Certifying the spin gap of a ring of 7 sites with bonds to first and second neighbours in the extended Hubbard model

The seven sites have one orbital each, and the 14 bonds are 1–2–…–7, 1–3, 1–6, 1–7, 2–4, 2–7, 3–5, 4–6 and 5–7. The Hamiltonian is H = −t Σ hᵢⱼ + U Σ nᵢ↑nᵢ↓ + V Σ (nᵢ − 1)(nⱼ − 1), where hᵢⱼ = Σσ (c†ᵢσ cⱼσ + h.c.) hops along a bond. Here t = 1, U = 4 and V = 2 on the bonds, so energies are in units of t.

For eight electrons in this finite lattice model, E(S) is the lowest energy with total spin S. Which spin lies lowest, and by how much?

Bounds are rounded outwards (lower ones down, upper ones up, after a tiny safety margin that can shift even round values). Gaps and ratios come from the rounded numbers.

The one-electron levels are −4, −0.802 (twice), 0.555 (twice) and 2.247 (twice), so eight free electrons leave an open shell, with two in the two orbitals at 0.555.

S | multiplets | free electrons | E(S) ≤ (numerical eigenvector)
0 | 490 | −10.10 | −4.114
1 | 588 | −10.10 | −4.346
2 | 140 | −7.05 | −2.048
3 | 7 | −4.00 | 0.001

The trial states suggest Δ = E(0) − E(1) ≈ 0.232, but a positive lower bound on Δ needs a lower bound on E(0) above −4.346. We minimize ⟨H⟩ over moments for which ⟨A†B⟩ is a positive semidefinite matrix, and verify the dual solution in interval arithmetic. The sector enters as ⟨A†Z⟩ = 0 for Z = Σnᵢ − 8 and the total Sᶻ − S and S⁺, which annihilate a multiplet's top state. Moments are averaged over the 14 permutations of the sites that preserve H. Rung 0 draws A and B from 1, cᵢσ, nᵢ, nᵢ↑nᵢ↓, cᵢ↑cᵢ↓ and the spins Sᵢ, and each later rung adds a family, all together with adjoints, spin-rotated images and i ↔ j.

rung | added | moments | seconds | E(0) ≥ | E(1) ≥ | Δ ≥ | Δ ≤
0 | – | 20 and 33 | 0.08 | −8.935 | −8.441 | −4.589 | 4.327
1 | nᵢ↓cᵢ↑ on the 7 sites | 26 and 45 | 0.1 | −8.353 | −8.054 | −4.007 | 3.940
2 | c†c and cc on all 21 pairs (the D, Q and G conditions) | 86 and 189 | 0.7 | −4.804 | −4.545 | −0.458 | 0.431
3 | Sᶻᵢcⱼ↑ + S⁻ᵢcⱼ↓ on the 14 bonds | 121 and 262 | 1 | −4.804 | −4.545 | −0.458 | 0.431
4 | nᵢcⱼ↑ on the 14 bonds | 179 and 386 | 1.4 | −4.742 | −4.527 | −0.396 | 0.413
5 | c†ⱼ↓cᵢ↑cᵢ↓ on the 14 bonds | 265 and 562 | 2.3 | −4.727 | −4.520 | −0.381 | 0.406
6 | Sᶻᵢcₖ↑ + S⁻ᵢcₖ↓ on the 7 pairs i, k two bonds apart | 297 and 656 | 4.1 | −4.692 | −4.497 | −0.346 | 0.383

No rung proves Δ > 0: the last leaves 0.578 between the bounds on E(0), which is 2.5 times the expected gap. Here the sectors are small enough for verified Cholesky factorizations of H − E. With the numerical eigenvectors they give −4.1145 ≤ E(0) ≤ −4.1144 and −4.3467 ≤ E(1) ≤ −4.3466, so 0.2321 ≤ Δ ≤ 0.2323. They also give E(S) ≥ −2.0481 for every remaining spin, so the ground state is a triplet. The differences of each rung's two lower bounds, −0.299, −0.259, −0.259, −0.215, −0.207 and −0.195 from rung 1 on, are only estimates, and rungs 1, 2, 3, 4, 5 and 6 have the sign opposite to the trial states'.

Fixing Sᶻ = 0 alone could never prove this order, since the triplet has such a component too. At rung 6 the bound with no condition on the spin is −4.732, against −4.692 for S = 0.

Some uncertified moments at rung 6, beside the symmetry-averaged trial states', are:

moment | S = 0, optimum | S = 0, trial | S = 1, optimum | S = 1, trial
⟨Sᶻ₁⟩ | 0.000 | 0.000 | 0.143 | 0.143
⟨h₁₂⟩ | 0.697 | 0.734 | 0.704 | 0.720
⟨h₁₃⟩ | 0.581 | 0.590 | 0.606 | 0.621
electrons per orbital at −4.000 | 1.970 | 1.978 | 1.976 | 1.982
electrons per orbital at −0.802 | 1.855 | 1.910 | 1.877 | 1.906
electrons per orbital at 0.555 | 0.977 | 0.958 | 0.992 | 0.993
electrons per orbital at 2.247 | 0.183 | 0.143 | 0.143 | 0.110

For other values of V the first rungs give these lower bounds on Δ.

V | E(1) ≤ | E(0) ≤ | difference | rung 1 | rung 2 | rung 3 | rung 4 | rung 5 | rung 6
0 | −2.607 | −2.476 | 0.131 | −1.331 | −0.548 | −0.356 | −0.323 | −0.275 | −0.235
0.5 | −2.903 | −2.759 | 0.144 | −1.810 | −0.521 | −0.371 | −0.309 | −0.252 | −0.206
1 | −3.265 | −3.107 | 0.158 | −2.340 | −0.490 | −0.403 | −0.305 | −0.252 | −0.209
4 | −10.918 | −12.016 | −1.098 | −8.637 | −3.721 | −3.706 | −3.254 | −3.158 | −3.042